Infinite repulsion and resonating singlets on a graph of seven sites and 13 bonds

N electrons, at most one to a site, have the one-particle Hamiltonian T for each spin. Enclose the lowest eigenvalue E₀ for
  (a) T = (−3c₁†c₂ − 2c₁†c₃ − c₁†c₄ − 2c₁†c₅ − 4c₁†c₆ − 2c₂†c₃ − 2c₂†c₄ − c₂†c₅ − 2c₂†c₆ − 2c₂†c₇ − 2c₃†c₄ − 2c₄†c₇ − 2c₅†c₆ + h.c.) − 8c₁†c₁ − 4c₂†c₂ − 6c₃†c₃ − 2c₄†c₄ − 6c₆†c₆ − 6c₇†c₇; N = 6
  (b) T = (−4c₁†c₂ − c₁†c₃ − c₁†c₄ − 2c₁†c₅ − 2c₁†c₆ − 2c₂†c₃ − 3c₂†c₄ − c₂†c₅ − c₂†c₆ − c₂†c₇ − c₃†c₄ − c₄†c₇ − c₅†c₆ + h.c.) − 8c₁†c₁ − 9c₂†c₂ − c₄†c₄; N = 6
  (c) T = (−3c₁†c₂ − 2c₁†c₃ − 2c₁†c₄ − c₁†c₅ − c₁†c₆ − c₂†c₃ − 2c₂†c₄ − c₂†c₅ − c₂†c₆ − c₂†c₇ − c₃†c₄ − c₄†c₇ − c₅†c₆ + h.c.) − 8c₁†c₁ − 4c₂†c₂ − c₃†c₃ − c₄†c₄ + c₅†c₅; N = 6
  (d) T = (−4c₁†c₂ − c₁†c₃ − 2c₁†c₄ − c₁†c₅ − c₁†c₆ − 2c₂†c₃ − 5c₂†c₄ − 2c₂†c₅ − 2c₂†c₆ − 2c₂†c₇ − 2c₃†c₄ − 2c₄†c₇ − c₅†c₆ + h.c.) − c₁†c₁ − 16c₂†c₂ − 8c₄†c₄ + c₅†c₅ + c₆†c₆ − 5c₇†c₇; N = 6

Bounds are rounded outwards (lower ones down, upper ones up). Percentages come from the rounded numbers as printed.

(a) Let P remove double occupancy, so that the Hamiltonian is H = PTP, summed over spins. For b = Σ vᵢcᵢ, the positive operator bPb†, summed over spins, acts as 2Σ vᵢ²(1 − nᵢ) minus the cross terms of b†b (Brandt and Giesekus). With b = c₁ + c₂ + 2c₃ + c₄, 2c₁ + c₂ + c₅ + 2c₆, c₂ + c₄ + 2c₇, the vᵢ² add to (5, 3, 4, 2, 1, 4, 4), and
  H = Σ bPb† − 46 + 2n₁ + 2n₂ + 2n₃ + 2n₄ + 2n₅ + 2n₆ + 2n₇.
Filling the six sites with the smallest coefficients gives E₀ ≥ −46 + 12 = −34.

Apply every b† of both spins to the vacuum, and then P. Each Pb† annihilates the result, since Pb†P = Pb† and b†² = 0. Up to a common factor, each b†↑b†↓ places one singlet (i,j) = (c†ᵢ↑c†ⱼ↓ + c†ⱼ↑c†ᵢ↓)/√2 with amplitude vᵢvⱼ. Two coverings of the same sites form loops together, and overlap by (−½)^(N/2 − loops). Each row collects the coverings with the same empty sites:
empty sites | state | squared norm
1 | 8(2,3)(4,7)(5,6) + 8(2,7)(3,4)(5,6) | 64 + 64 − 64 = 64
2 | 8(1,3)(4,7)(5,6) | 64
3 | 4(1,2)(4,7)(5,6) + 4(1,4)(2,7)(5,6) | 16 + 16 − 16 = 16
4 | 8(1,3)(2,7)(5,6) | 64
5 | 8(1,3)(2,6)(4,7) + 16(1,6)(2,3)(4,7) + 16(1,6)(2,7)(3,4) | 64 + 256 + 256 − 128 + 64 − 256 = 256
6 | 4(1,3)(2,5)(4,7) + 8(1,5)(2,3)(4,7) + 8(1,5)(2,7)(3,4) | 16 + 64 + 64 − 32 + 16 − 64 = 64
7 | 4(1,3)(2,4)(5,6) | 16
This state is not zero, the squares vanish on it, and it leaves only the costliest sites empty. The bounds meet, so E₀ = −34.

(b) With b = c₁ + 2c₂ + c₃ + c₄, 2c₁ + c₂ + c₅ + c₆, c₂ + c₄ + c₇, the vᵢ² add to (5, 6, 1, 2, 1, 1, 1), and
  H = Σ bPb† − 34 + 2n₁ + 3n₂ + 2n₃ + 3n₄ + 2n₅ + 2n₆ + 2n₇.
Filling the six sites with the smallest coefficients gives E₀ ≥ −34 + 13 = −21.

The projected product has the parts
empty sites | state | squared norm
1 | 2(2,3)(4,7)(5,6) + (2,7)(3,4)(5,6) | 4 + 1 − 2 = 3
2 | (1,3)(4,7)(5,6) | 1
3 | 2(1,2)(4,7)(5,6) + (1,4)(2,7)(5,6) | 4 + 1 − 2 = 3
4 | (1,3)(2,7)(5,6) | 1
5 | (1,3)(2,6)(4,7) + 4(1,6)(2,3)(4,7) + 2(1,6)(2,7)(3,4) | 1 + 16 + 4 − 4 + 1 − 8 = 10
6 | (1,3)(2,5)(4,7) + 4(1,5)(2,3)(4,7) + 2(1,5)(2,7)(3,4) | 1 + 16 + 4 − 4 + 1 − 8 = 10
7 | (1,3)(2,4)(5,6) | 1
The squares vanish on this state. Its energy is the rest of H with every nᵢ = 1, less the empty sites' coefficients averaged by these norms: ⟨H⟩ = −18 − (27·2 + 2·3)/29 = −582/29 ≤ −20.0689.

Hence −21 ≤ E₀ ≤ −20.0689, a gap of 45% of the trial energy's depth below the best single configuration (at −18). Numerically (uncertified) E₀ ≈ −20.1606, so the lower bound has 90% of the slack.

(c) With b = 2c₁ + c₂ + c₃ + c₄, c₁ + c₂ + c₅ + c₆, c₂ + c₄ + c₇, the vᵢ² add to (5, 3, 1, 2, 1, 1, 1), and
  H = Σ bPb† − 28 + 2n₁ + 2n₂ + n₃ + 3n₄ + 3n₅ + 2n₆ + 2n₇.
Filling the six sites with the smallest coefficients gives E₀ ≥ −28 + 12 = −16.

The projected product has the parts
empty sites | state | squared norm
1 | (2,3)(4,7)(5,6) + (2,7)(3,4)(5,6) | 1 + 1 − 1 = 1
2 | 2(1,3)(4,7)(5,6) | 4
3 | 2(1,2)(4,7)(5,6) + 2(1,4)(2,7)(5,6) | 4 + 4 − 4 = 4
4 | 2(1,3)(2,7)(5,6) | 4
5 | 2(1,3)(2,6)(4,7) + (1,6)(2,3)(4,7) + (1,6)(2,7)(3,4) | 4 + 1 + 1 − 2 + 1 − 1 = 4
6 | 2(1,3)(2,5)(4,7) + (1,5)(2,3)(4,7) + (1,5)(2,7)(3,4) | 4 + 1 + 1 − 2 + 1 − 1 = 4
7 | 2(1,3)(2,4)(5,6) | 4
So ⟨H⟩ = −13 − (13·2 + 4 + 8·3)/25 = −15.16.

Hence −16 ≤ E₀ ≤ −15.16, a gap of 72% of the trial energy's depth below the best single configuration (at −14). Numerically E₀ ≈ −15.3493, so the lower bound has 77% of the slack.

(d) With b = c₁ + 2c₂ + c₃ + 2c₄, c₁ + 2c₂ + c₅ + c₆, c₂ + c₄ + 2c₇, the vᵢ² add to (2, 9, 1, 5, 1, 1, 4), and
  H = Σ bPb† − 46 + 3n₁ + 2n₂ + 2n₃ + 2n₄ + 3n₅ + 3n₆ + 3n₇.
Filling the six sites with the smallest coefficients gives E₀ ≥ −46 + 15 = −31.

The projected product has the parts
empty sites | state | squared norm
1 | 4(2,3)(4,7)(5,6) + 4(2,7)(3,4)(5,6) | 16 + 16 − 16 = 16
2 | 2(1,3)(4,7)(5,6) | 4
3 | 4(1,2)(4,7)(5,6) + 4(1,4)(2,7)(5,6) | 16 + 16 − 16 = 16
4 | 2(1,3)(2,7)(5,6) | 4
5 | 4(1,3)(2,6)(4,7) + 4(1,6)(2,3)(4,7) + 4(1,6)(2,7)(3,4) | 16 + 16 + 16 − 16 + 8 − 16 = 24
6 | 4(1,3)(2,5)(4,7) + 4(1,5)(2,3)(4,7) + 4(1,5)(2,7)(3,4) | 16 + 16 + 16 − 16 + 8 − 16 = 24
7 | (1,3)(2,4)(5,6) | 1
So ⟨H⟩ = −28 − (65·3 + 24·2)/89 = −2735/89 ≤ −30.7303.

Hence −31 ≤ E₀ ≤ −30.7303, a gap of 16% of the trial energy's depth below the best single configuration (at −29). Numerically E₀ ≈ −30.8495, so the lower bound has 56% of the slack.